Two equal rooms joined by one door

The hard box 0 < x < 12, 0 < y < 6 has a thin hard wall at x = 6, open for 1 < y < 2. Bound the lowest levels of the continuum −∇².

Bounds, including those on the lowest level's shift, are rounded outwards (lower ones down, upper ones up). Gaps and the shift come from the printed numbers.

Without the wall, the first levels are 5π²/144 = 0.3427 and π²/18 = 0.5483114. With the door shut, the first is π²/18 = 0.5483114. At energy E, the mode sin qy with q = mπ/6 has κ = √(q² − E), and with unit value at the wall and zero at both ends, its slope drops there by D = 2κ coth 6κ.

Weinstein's method lowers the levels by relaxing ψ = 0 on the wall to the single condition ∫gψ dy = 0. Take g = 1 on (0, 0.75), 7 on (0.75, 1), 12 on (2, 2.25) and 4 on (2.25, 6), so that G = ∫g sin qy dy = [1 + 6 cos(3q/4) − 7 cos(q) + 12 cos(2q) − 8 cos(9q/4) − 4 cos(6q)]/q. At E = 0.534:

m | κ | D | G | G²/D ≤
1 | 0.50975i | −12.24 | 14.170 | −16.40
2 | 0.7501 | 1.501 | −2.483 | 4.11
3 | 1.3905 | 2.781 | 1.711 | 1.06
4 | 1.963 | 3.926 | −2.626 | 1.76
5 | 2.514 | 5.028 | 2.817 | 1.58
6 | 3.0554 | 6.111 | 1.942 | 0.62
7 | 3.5916 | 7.183 | 3.978 | 2.21
8 | 4.1246 | 8.249 | −0.836 | 0.09
9 | 4.6554 | 9.311 | −2.012 | 0.44
10 | 5.185 | 10.37 | −4.278 | 1.77

The later terms add at most 2.40, for a total of at most −0.36. A negative total means that the constraint removes the one level below E, so λ₁ ≥ 0.534. From above, let ψ solve −∇²ψ = Eψ in each room. Across the door it is piecewise linear, with 0 at the ends and 1 at 1.5. Its transform is F = [−2 sin(q) + 4 sin(3q/2) − 2 sin(2q)]/q². At E = 0.544:

m | κ | D | F | F²D ≤
1 | 0.51946542i | −41.8836 | 0.35154 | −5.175
2 | 0.7434 | 1.487 | 0.489 | 0.356
3 | 1.387 | 2.774 | 0.3357 | 0.313
5 | 2.512 | 5.024 | −0.306 | 0.471
6 | 3.054 | 6.108 | −0.4053 | 1.004
7 | 3.590 | 7.180 | −0.265 | 0.505
9 | 4.6543 | 9.3086 | 0.21743 | 0.441
10 | 5.184 | 10.37 | 0.2723 | 0.769
11 | 5.712 | 11.42 | 0.1676 | 0.321
13 | 6.767 | 13.53 | −0.120 | 0.195

The modes that the table skips have F = 0. The later terms add at most 0.588, for a total of at most −0.212. This has the sign of ∫|∇ψ|² − Eψ², so λ₁ ≤ 0.544. With several functions of each kind the sums become matrices, whose negative eigenvalues count the levels. The first row below starts afresh, with a constant g on each piece of wall and a single hat function in each door, and later rows subdivide these, most finely near the wall's tips. Levels that the first row already fixes to within 0.05% are left out.

functions g, ψ | λ₁ | λ₃ | λ₄ | λ₁'s gap/shift | time
2, 1 | 0.525 to 0.544 | 1.16 to 1.35 | 1.358 to 1.371 | 301% | 0.1 s
7, 3 | 0.5401 to 0.5429 | 1.321 to 1.336 | 1.363 to 1.371 | 44% | 0.2 s
14, 7 | 0.54165 to 0.54219 | 1.327 to 1.331 | 1.369 to 1.371 | 8.5% | 0.2 s
28, 17 | 0.541946 to 0.541993 | 1.329 to 1.330 | 1.370 to 1.371 | 0.74% | 0.4 s

The shift of λ₁ from the shut room is 0.006318 to 0.006366, and the table divides by the first. This shift is also the splitting from the lowest odd state, since that ignores the door.